Six protons and eight neutrons in the 0h11/2 shell with an attraction in J = 3 pairs alone: bounds on the lowest T = 1 level

Six protons and eight neutrons occupy one j = 11/2 orbit, a finite basis of 24 states. In MeV,
H = −n₃,
where n_J counts the pairs of angular momentum J = 0, …, 11 (isospin 1 for even J, 0 for odd). The lowest level thus has as many J = 3 pairs as its quantum numbers permit. Bound E, the lowest of the 12,542 levels with isospin T = 1 and any total spin I.

Bounds are rounded outwards (lower ones down, upper ones up), and the certificate's collected terms down. Gaps and percentages come from the printed numbers.

⟨H⟩ depends only on the mean n_J ≥ 0, so minimizing it under any conditions that every state obeys bounds E from below. There are 14·13/2 = 91 pairs, so E ≥ 91·(−1) = −91. Written as a sum over pairs, T² fixes Y = n₀ + n₂ + n₄ + n₆ + n₈ + n₁₀ at T(T + 1)/2 + 3·14·12/8 = 64. These sum rules give −27.00, at n₀ = 64 and n₃ = 27.

The square of the rank-k multipole operator (k = 1, …, 11) can't be negative. Recoupled into pairs, it is G_k = 14 + 2 Σ R_k(J) n_J ≥ 0, with R_k(J) = −12(−1)^J{11/2 11/2 J; 11/2 11/2 k} (a 6j symbol). The isovector one (k ≥ 1) is G′_k = 42 + 2 (Σ_(J even) − 3 Σ_(J odd)) R_k(J) n_J ≥ 0. The ten holes form pairs too. In a channel of w = 2J + 1 (singlet) or 3(2J + 1) (triplet) states, reordering the operators counts h_J = n_J + w(1 − 2·14/24) ≥ 0 of them, so n₀ ≥ 1/2, n₁ ≥ 1/2, n₂ ≥ 5/2, n₃ ≥ 7/6, n₄ ≥ 9/2, n₅ ≥ 11/6, n₆ ≥ 13/2, n₇ ≥ 5/2, n₈ ≥ 17/2, n₉ ≥ 19/6, n₁₀ ≥ 21/2 and n₁₁ ≥ 23/6. The SO(5) quasi-spin Casimir gives n₀ = [(14 − v)(16 − v)/4 + t(t + 1) − 2]/12 at seniority v and reduced isospin t. State counting allows (v, t) = (0, 0), (2, 1), (4, 2), (4, 1) and (6, 3), with n₀ = 9/2, 7/2, 17/6, 5/2 and 5/2, and seven more, down to 1/2, so n₀ ≤ 9/2.

Of these 35 inequalities the minimum violates 22. Each step imposes the violated one that raises the bound most. Only the closest runners-up are named, and bounds come from the unrounded minima.
1. G′₁₁ = 42 − (1352078 n₀ + 3432198 n₁ + 817190 n₂ + 1470942 n₃ + 245157 n₄ + 302841 n₅ + 33649 n₆ + 26565 n₇ + 1771 n₈ + 759 n₉ + 23 n₁₀ + 3 n₁₁)/676039 is −145 there. Imposing G′₁₁ ≥ 0 gives E ≥ −19.31, at n₃ ≈ 19.30, n₁₀ = 64 and n₁₁ ≈ 7.70. In its place, n₁₁ ≥ 23/6 would give −23.17, n₉ ≥ 19/6 would give −23.84 and n₇ ≥ 5/2 would give −24.50.
2. G′₁₀ = 42 + (58786 n₀ + 94962 n₁ − 3230 n₂ − 75582 n₃ − 28101 n₄ − 58653 n₅ − 9709 n₆ − 10605 n₇ − 931 n₈ − 507 n₉ − 19 n₁₀ − 3 n₁₁)/29393 is −7.7 there. Imposing G′₁₀ ≥ 0 gives E ≥ −17.69, at n₀ ≈ 1.76, n₃ ≈ 17.69, n₁₀ ≈ 62.24 and n₁₁ ≈ 9.31. In its place, n₂ ≥ 5/2 would give −17.92, n₁ ≥ 1/2 would give −18.14 and n₄ ≥ 9/2 would give −18.56.
3. Imposing n₄ ≥ 9/2 gives E ≥ −16.44, at n₀ ≈ 2.30, n₃ ≈ 16.44, n₄ = 9/2, n₁₀ ≈ 57.20 and n₁₁ ≈ 10.56. In its place, n₅ ≥ 11/6 would give −16.75.
4. Imposing n₅ ≥ 11/6 gives E ≥ −15.50, at n₀ ≈ 2.92, n₃ ≈ 15.49, n₄ = 9/2, n₅ = 11/6, n₁₀ ≈ 56.58 and n₁₁ ≈ 9.67. In its place, n₂ ≥ 5/2 would give −15.75.
5. Imposing n₂ ≥ 5/2 gives E ≥ −14.80, at n₀ ≈ 2.16, n₂ = 5/2, n₃ ≈ 14.80, n₄ = 9/2, n₅ = 11/6, n₁₀ ≈ 54.84 and n₁₁ ≈ 10.37. In its place, n₆ ≥ 13/2 would give −14.98.
6. Imposing n₆ ≥ 13/2 gives E ≥ −14.28, at n₀ ≈ 2.57, n₂ = 5/2, n₃ ≈ 14.28, n₄ = 9/2, n₅ = 11/6, n₆ = 13/2, n₁₀ ≈ 47.93 and n₁₁ ≈ 10.89. In its place, G₆ (which was −14) would give −14.34.
7. G₉ = 14 − (646646 n₀ − 167314 n₁ − 260338 n₂ + 253878 n₃ + 35853 n₄ − 249375 n₅ + 250705 n₆ − 144179 n₇ + 53767 n₈ − 12973 n₉ + 1859 n₁₀ − 121 n₁₁)/323323 is −4.7 there. Imposing G₉ ≥ 0 gives E ≥ −13.92, at n₀ ≈ 0.582, n₁ ≈ 0.938, n₂ = 5/2, n₃ ≈ 13.91, n₄ = 9/2, n₅ = 11/6, n₆ = 13/2, n₁₀ ≈ 49.92 and n₁₁ ≈ 10.32. In its place, G′₅ (which was −36) would give −14.03.
8. G₃ = 14 − (6006 n₀ + 4998 n₁ + 3198 n₂ + 1006 n₃ − 1058 n₄ − 2450 n₅ − 2730 n₆ − 1722 n₇ + 294 n₈ + 2358 n₉ + 2574 n₁₀ − 2178 n₁₁)/3003 is −22.4 there. Imposing G₃ ≥ 0 gives E ≥ −12.98, at n₁ ≈ 1.51, n₂ = 5/2, n₃ ≈ 12.97, n₄ = 9/2, n₅ = 11/6, n₆ = 13/2, n₇ ≈ 5.98, n₈ ≈ 30.26, n₁₀ ≈ 20.24 and n₁₁ ≈ 4.71. In its place, G₄ (which was −37) would give −13.29.
9. G₆ = 14 + (4862 n₀ + 2006 n₁ − 1258 n₂ − 2210 n₃ − 425 n₄ + 1651 n₅ + 1203 n₆ − 1209 n₇ − 1335 n₈ + 1885 n₉ − 803 n₁₀ + 121 n₁₁)/2431 is −20.2 there. Imposing G₆ ≥ 0 gives E ≥ −11.10, at n₁ ≈ 0.518, n₂ ≈ 9.82, n₃ ≈ 11.09, n₄ = 9/2, n₅ = 11/6, n₆ ≈ 18.38, n₉ ≈ 1.17, n₁₀ ≈ 31.30 and n₁₁ ≈ 12.39. In its place, G′₂ (which was −39) would give −12.57.
10. G′₅ = 42 − (14586 n₀ − 25398 n₁ − 102 n₂ + 17850 n₃ − 5695 n₄ + 921 n₅ + 4953 n₆ − 12807 n₇ − 2445 n₈ + 16875 n₉ + 4851 n₁₀ + 3267 n₁₁)/7293 is −21.5 there. Imposing G′₅ ≥ 0 gives E ≥ −10.68, at n₁ ≈ 1.55, n₂ ≈ 5.73, n₃ ≈ 10.68, n₄ = 9/2, n₅ ≈ 1.95, n₆ ≈ 21.24, n₇ ≈ 10.10, n₉ ≈ 2.72 and n₁₀ ≈ 32.53. In its place, G′₂ (which was −34) would give −10.88.
11. G₄ = 14 + (6006 n₀ + 4326 n₁ + 1614 n₂ − 1058 n₃ − 2593 n₄ − 2345 n₅ − 525 n₆ + 1659 n₇ + 2373 n₈ + 333 n₉ − 2871 n₁₀ + 1089 n₁₁)/3003 is −18.8 there. Imposing G₄ ≥ 0 gives E ≥ −10.40, at n₁ ≈ 1.13, n₂ ≈ 8.12, n₃ ≈ 10.40, n₄ = 9/2, n₅ = 11/6, n₆ ≈ 20.50, n₇ ≈ 7.95, n₈ ≈ 9.78, n₉ ≈ 5.69 and n₁₀ ≈ 21.10. In its place, G₅ (which was −15) would give −10.47.
12. G₁ = 14 − (286 n₀ + 278 n₁ + 262 n₂ + 238 n₃ + 206 n₄ + 166 n₅ + 118 n₆ + 62 n₇ − 2 n₈ − 74 n₉ − 154 n₁₀ − 242 n₁₁)/143 is −24 there. Imposing G₁ ≥ 0 gives E ≥ −9.98, at n₀ ≈ 1.65, n₁ ≈ 1.57, n₂ ≈ 2.65, n₃ ≈ 9.98, n₄ = 9/2, n₅ ≈ 8.03, n₆ ≈ 10.42, n₈ ≈ 19.99, n₉ ≈ 1.12, n₁₀ ≈ 24.79 and n₁₁ ≈ 6.30. In its place, n₁₁ ≥ 23/6 would give −10.20.
13. G′₂ = 42 + (10010 n₀ − 27510 n₁ + 7562 n₂ − 15990 n₃ + 2690 n₄ + 210 n₅ − 2590 n₆ + 13314 n₇ − 5110 n₈ + 12090 n₉ − 550 n₁₀ − 18150 n₁₁)/5005 is −37.1 there. Imposing G′₂ ≥ 0 gives E ≥ −8.99, at n₀ ≈ 1.99, n₁ ≈ 0.304, n₂ = 5/2, n₃ ≈ 8.99, n₄ = 9/2, n₅ ≈ 6.74, n₆ ≈ 11.06, n₇ ≈ 4.15, n₈ ≈ 18.64, n₉ ≈ 3.17, n₁₀ ≈ 25.31 and n₁₁ ≈ 3.65. In its place, n₇ ≥ 5/2 would give −9.48.
14. Imposing n₁₁ ≥ 23/6 gives E ≥ −8.99, at n₀ ≈ 2.08, n₁ ≈ 0.247, n₂ ≈ 2.63, n₃ ≈ 8.98, n₄ = 9/2, n₅ ≈ 6.75, n₆ ≈ 11.00, n₇ ≈ 4.21, n₈ ≈ 18.40, n₉ ≈ 2.98, n₁₀ ≈ 25.39 and n₁₁ = 23/6. In its place, n₁ ≥ 1/2 would give −8.99.
15. Imposing n₁ ≥ 1/2 gives E ≥ −8.96, at n₀ ≈ 1.70, n₁ = 1/2, n₂ ≈ 2.93, n₃ ≈ 8.95, n₄ = 9/2, n₅ ≈ 5.95, n₆ ≈ 11.88, n₇ ≈ 4.26, n₈ ≈ 17.76, n₉ ≈ 3.50, n₁₀ ≈ 25.22 and n₁₁ = 23/6. In its place, n₉ ≥ 19/6 would give −8.98.
Now all 35 hold, and G′₁₁, G′₁₀, n₅ ≥ 11/6, n₂ ≥ 5/2 and n₆ ≥ 13/2 are no longer tight. For a certificate, subtract the conditions with rounded multipliers, collect terms, and give all 91 pairs the lowest coefficient:
H ≥ H − 0.07211 h₄ − 0.1967 G₉ − 0.06265 G₃ − 0.2371 G₆ − 0.04776 G′₅ − 0.07512 G₄ − 0.1044 G₁ − 0.03519 G′₂ − 0.06718 h₁₁ − 0.1081 h₁ − 0.3076 (Y − 64)
≥ 7.3749 − 0.1794 n₀ − 0.1795 n₁ − 0.1796 n₂ − 0.1795 n₃ − 0.1795 n₄ − 0.1795 n₅ − 0.1795 n₆ − 0.1795 n₇ − 0.1795 n₈ − 0.1794 n₉ − 0.1795 n₁₀ − 0.1795 n₁₁
≥ 7.3749 − 91·0.1796 ≥ −8.97. The unrounded certificate, which isn't printed, proves the stronger −8.96.
Leaving out one group at a time, the linear program falls to −11.57 without the odd-rank G_k, to −10.65 without the even-rank G_k, to −9.48 without the G′_k and to −9.21 without the hole pairs, and can spare seniority.

Trial states in this sector bound E from above. The one of seniority 0, with n_J ≈ 4.50, 1.04, 4.58, 2.42, 8.24, 3.81, 11.90, 5.19, 15.56, 6.58, 19.22, 7.96, gives E ≤ −2.42. The best T = 1 vector in 20,826 determinants (3 s), with n_J ≈ 0.93, 1.13, 4.47, 5.42, 7.90, 3.96, 12.22, 5.19, 16.82, 5.55, 21.66, 5.75, gives E ≤ −5.42. The best vector's excess of 3.55 MeV over −8.97 comes from the certificate's terms (multiplier times value in the unrounded state), led by 0.1967·4.39 for G₉ (24%), 0.04776·13.2 for G′₅ (18%), 0.2371·2.52 for G₆ (17%), 0.03519·12.0 for G′₂ (12%) and 0.07512·4.09 for G₄ (9%).

For O of the form a†a†a† (T1) or a†a†a (T2), the three-body terms of O†O + OO† ≥ 0 cancel, which leaves 61 matrix conditions on the n_J, of size ≤ 12. Step 15 violates 34, above all T2 at rank 15/2 and isospin 1/2. That one implies −35 n₀ + 36 n₁ + 51 n₂ − 50 n₃ + 7 n₄ + 21 n₅ − 22 n₆ + 61 n₇ + 5 n₈ + 6 n₉ − 7 n₁₀ + n₁₁ ≥ 0, where step 15 has −248, and this cut alone gives −7.80. With all 61, a minimum (uncertified) has n_J ≈ 1.25, 0.99, 4.38, 6.54, 6.88, 3.86, 12.24, 5.34, 16.60, 4.87, 22.66, 5.40.
conditions | E ≥ | gap | time
sum rules | −27.00 | 719% | <1 ms
linear program | −8.96 | 118% | 7 ms
+ T1 | −8.77 | 112% | 50 ms
+ T2 | −6.55 | 38% | 0.1 s
Gaps to the upper bound are shares of the 3.00 MeV of binding below −2.42, the mean energy of all T = 1 states. So −6.55 ≤ E ≤ −5.42 MeV, with the lower bound from the T2 row, whose own certificate isn't printed.

Adding ⟨H⟩ ≤ −5.42 and extremizing each n_J encloses its mean in the true lowest state.
J | linear program | + T1, T2
0 | 0.50 to 4.04 | 0.50 to 2.89
1 | 0.50 to 3.89 | 0.50 to 2.65
2 | 2.50 to 12.52 | 2.54 to 8.02
3 | 5.42 to 8.96 | 5.42 to 6.55
4 | 4.50 to 18.33 | 5.31 to 12.27
5 | 1.83 to 10.24 | 1.83 to 6.62
6 | 6.50 to 21.11 | 9.64 to 16.59
7 | 2.50 to 10.94 | 2.82 to 7.65
8 | 8.50 to 29.44 | 12.12 to 21.08
9 | 3.16 to 12.52 | 3.78 to 8.25
10 | 11.09 to 28.72 | 17.43 to 24.63
11 | 3.83 to 12.21 | 3.83 to 9.68
An average state of this isospin has n₃ = 63/26, so the lowest one has at least 2.2 times as many J = 3 pairs.